Traces of powers of H for five Pauli strings on four qubits

Each site has a spin ½ with Pauli matrices X, Y, Z, and a string is a product of these. From symmetries and four moments of the spectrum, bound the lowest eigenvalue E₀ of
  (a) H = −X₁ − X₁X₄ + Z₂X₃ + X₁Y₂X₄ + Z₁X₂Z₄
  (b) H = 2X₁ − 2X₁X₄ + 2Z₂X₃ − X₁Y₂X₄ + Z₁X₂Z₄
  (c) H = X₁ + 3X₁X₄ + Z₂X₃ + 3X₁Y₂X₄ − Z₁X₂Z₄

Bounds are rounded outwards (lower ones down, upper ones up). Percentages come from the rounded numbers as printed.

(a) Let τ be the trace divided by 16, which picks out the constant term. Then τ(H) = 0 and τ(H²) = 1 + 1 + 1 + 1 + 1 = 5. The commuting pairs give
  2(−X₁)(−X₁X₄) = 2X₄
  2(−X₁)(Z₂X₃) = −2X₁Z₂X₃
  2(−X₁)(X₁Y₂X₄) = −2Y₂X₄
  2(−X₁X₄)(Z₂X₃) = −2X₁Z₂X₃X₄
  2(−X₁X₄)(X₁Y₂X₄) = −2Y₂
  2(−X₁X₄)(Z₁X₂Z₄) = 2Y₁X₂Y₄
so H² = 5 + 2X₄ − 2X₁Z₂X₃ − 2Y₂X₄ − 2X₁Z₂X₃X₄ − 2Y₂ + 2Y₁X₂Y₄. Pairing equal strings, τ(H³) = 0 and τ(H⁴) = 5² + 2² + 2² + 2² + 2² + 2² + 2² = 49.

By Samuelson's inequality, a value taken by a fraction w of a list is within √(variance·(1/w − 1)) of its mean. With w = 1/16, E₀ ≥ −√(5·15) = −5√3 ≥ −8.6603. But X₃ and X₁Y₂Y₃ commute with H and anticommute with each other, so every level is at least double. Then w = 1/8 and E₀ ≥ −√35 ≥ −5.9161.

The string Y₁Y₃ anticommutes with every term, so −E₀ is a level of equal multiplicity, and E₀² fills at least 1/4 of the spectrum of H². For H², the variance is τ(H⁴) − τ(H²)². Here the mean is 5 and the variance is 49 − 25 = 24. So E₀² ≤ 5 + √(24·3) = 5 + 6√2, and E₀ ≥ −3.6723.

The best mixed state proportional to (H − b)² has as its energy the lower root of τ(H²)x² − τ(H³)x − τ(H²)². From 5x² − 25 = 0, E₀ ≤ −√5 ≤ −2.2360. To do better, start from the uniform mixture with X₁ = X₄ = 1, Y₂ = −1. With c = cos θ and s = sin θ, U = exp(iθG/2) has U†PU = cP + i·sPG if P anticommutes with G. Apply U in turn for
  G = X₁X₂X₃X₄, c₁ = 21/29, s₁ = −20/29
  G = Y₁X₂Z₄, c₂ = 12/13, s₂ = −5/13
Only products of the fixed strings have nonzero means in the starting state, so ⟨X₁⟩ = c₂ = 12/13, ⟨X₁X₄⟩ = 1, ⟨Z₂X₃⟩ = s₁c₂ = −240/377, ⟨X₁Y₂X₄⟩ = −c₁c₂ = −252/377, ⟨Z₁X₂Z₄⟩ = s₂ = −5/13. This gives ⟨H⟩ = −12/13 − 1 − 240/377 − 252/377 − 5/13 = −1362/377 ≤ −3.6127.

Hence −3.6723 ≤ E₀ ≤ −3.6127, a gap of 1.6% of the trial energy's depth below the spectrum's mean (at 0). Numerically (uncertified) E₀ ≈ −3.6131, so the lower bound has over 99% of the slack.

(b) Here τ(H²) = 4 + 4 + 4 + 1 + 1 = 14. The commuting pairs give
  2(2X₁)(−2X₁X₄) = −8X₄
  2(2X₁)(2Z₂X₃) = 8X₁Z₂X₃
  2(2X₁)(−X₁Y₂X₄) = −4Y₂X₄
  2(−2X₁X₄)(2Z₂X₃) = −8X₁Z₂X₃X₄
  2(−2X₁X₄)(−X₁Y₂X₄) = 4Y₂
  2(−2X₁X₄)(Z₁X₂Z₄) = 4Y₁X₂Y₄
so H² = 14 − 8X₄ + 8X₁Z₂X₃ − 4Y₂X₄ − 8X₁Z₂X₃X₄ + 4Y₂ + 4Y₁X₂Y₄. Pairing equal strings, τ(H³) = 0 and τ(H⁴) = 14² + 8² + 8² + 4² + 8² + 4² + 4² = 436.

With w = 1/16, E₀ ≥ −√(14·15) = −√210 ≥ −14.4914. Again every level is at least double. Then w = 1/8 and E₀ ≥ −7√2 ≥ −9.8995.

The string Y₁Y₃ anticommutes with every term, so E₀² fills at least 1/4 of the spectrum of H². Here the mean is 14 and the variance is 436 − 196 = 240. So E₀² ≤ 14 + √(240·3) = 14 + 12√5, and E₀ ≥ −6.3901.

From 14x² − 196 = 0, E₀ ≤ −√14 ≤ −3.7416. To do better, start from the uniform mixture with X₁ = Z₂X₃ = X₄ = −1. Apply U in turn for
  G = X₁X₂X₃X₄, c₁ = 15/17, s₁ = −8/17
  G = Y₁X₂Z₄, c₂ = 40/41, s₂ = 9/41
Then ⟨X₁⟩ = −c₂ = −40/41, ⟨X₁X₄⟩ = 1, ⟨Z₂X₃⟩ = −c₁c₂ = −600/697, ⟨X₁Y₂X₄⟩ = −s₁c₂ = 320/697, ⟨Z₁X₂Z₄⟩ = −s₂ = −9/41. This gives ⟨H⟩ = 2·(−40/41) − 2 + 2·(−600/697) − 320/697 − 9/41 = −4427/697 ≤ −6.3515.

Hence −6.3901 ≤ E₀ ≤ −6.3515, a gap of 0.61% of the trial energy's depth below the spectrum's mean (at 0). Numerically E₀ ≈ −6.3525, so the lower bound has 97% of the slack.

(c) Here τ(H²) = 1 + 9 + 1 + 9 + 1 = 21. The commuting pairs give
  2(X₁)(3X₁X₄) = 6X₄
  2(X₁)(Z₂X₃) = 2X₁Z₂X₃
  2(X₁)(3X₁Y₂X₄) = 6Y₂X₄
  2(3X₁X₄)(Z₂X₃) = 6X₁Z₂X₃X₄
  2(3X₁X₄)(3X₁Y₂X₄) = 18Y₂
  2(3X₁X₄)(−Z₁X₂Z₄) = 6Y₁X₂Y₄
so H² = 21 + 6X₄ + 2X₁Z₂X₃ + 6Y₂X₄ + 6X₁Z₂X₃X₄ + 18Y₂ + 6Y₁X₂Y₄. Pairing equal strings, τ(H³) = 0 and τ(H⁴) = 21² + 6² + 2² + 6² + 6² + 18² + 6² = 913.

With w = 1/16, E₀ ≥ −√(21·15) = −3√35 ≥ −17.7483. Again every level is at least double. Then w = 1/8 and E₀ ≥ −7√3 ≥ −12.1244.

The string Y₁Y₃ anticommutes with every term, so E₀² fills at least 1/4 of the spectrum of H². Here the mean is 21 and the variance is 913 − 441 = 472. So E₀² ≤ 21 + √(472·3) = 21 + 2√354, and E₀ ≥ −7.6571.

From 21x² − 441 = 0, E₀ ≤ −√21 ≤ −4.5825. To do better, take these blocks side by side (unnormalized, with Z = 1 on ↑):
  (1 − 3i)|↑↑↑⟩ − 3i|↑↑↓⟩ + 4|↑↓↑⟩ + (4 + i)|↑↓↓⟩ + 3i|↓↑↑⟩ + (−1 + 3i)|↓↑↓⟩ + (−4 − i)|↓↓↑⟩ − 4|↓↓↓⟩ on sites 1, 2 and 4, with ⟨X₁⟩ = −25/26, ⟨Z₂⟩ = −7/26, ⟨X₁X₄⟩ = −1, ⟨X₁Y₂X₄⟩ = −12/13, ⟨Z₁X₂Z₄⟩ = 7/26
  |↑⟩ + |↓⟩ on site 3, with ⟨X₃⟩ = 1
A term's mean is the product of its parts' means in the blocks. This gives ⟨H⟩ = −25/26 + 3·(−1) − 7/26 + 3·(−12/13) − 7/26 = −189/26 ≤ −7.2692.

Hence −7.6571 ≤ E₀ ≤ −7.2692, a gap of 5.3% of the trial energy's depth below the spectrum's mean (at 0). Numerically E₀ ≈ −7.2807, so the lower bound has 97% of the slack.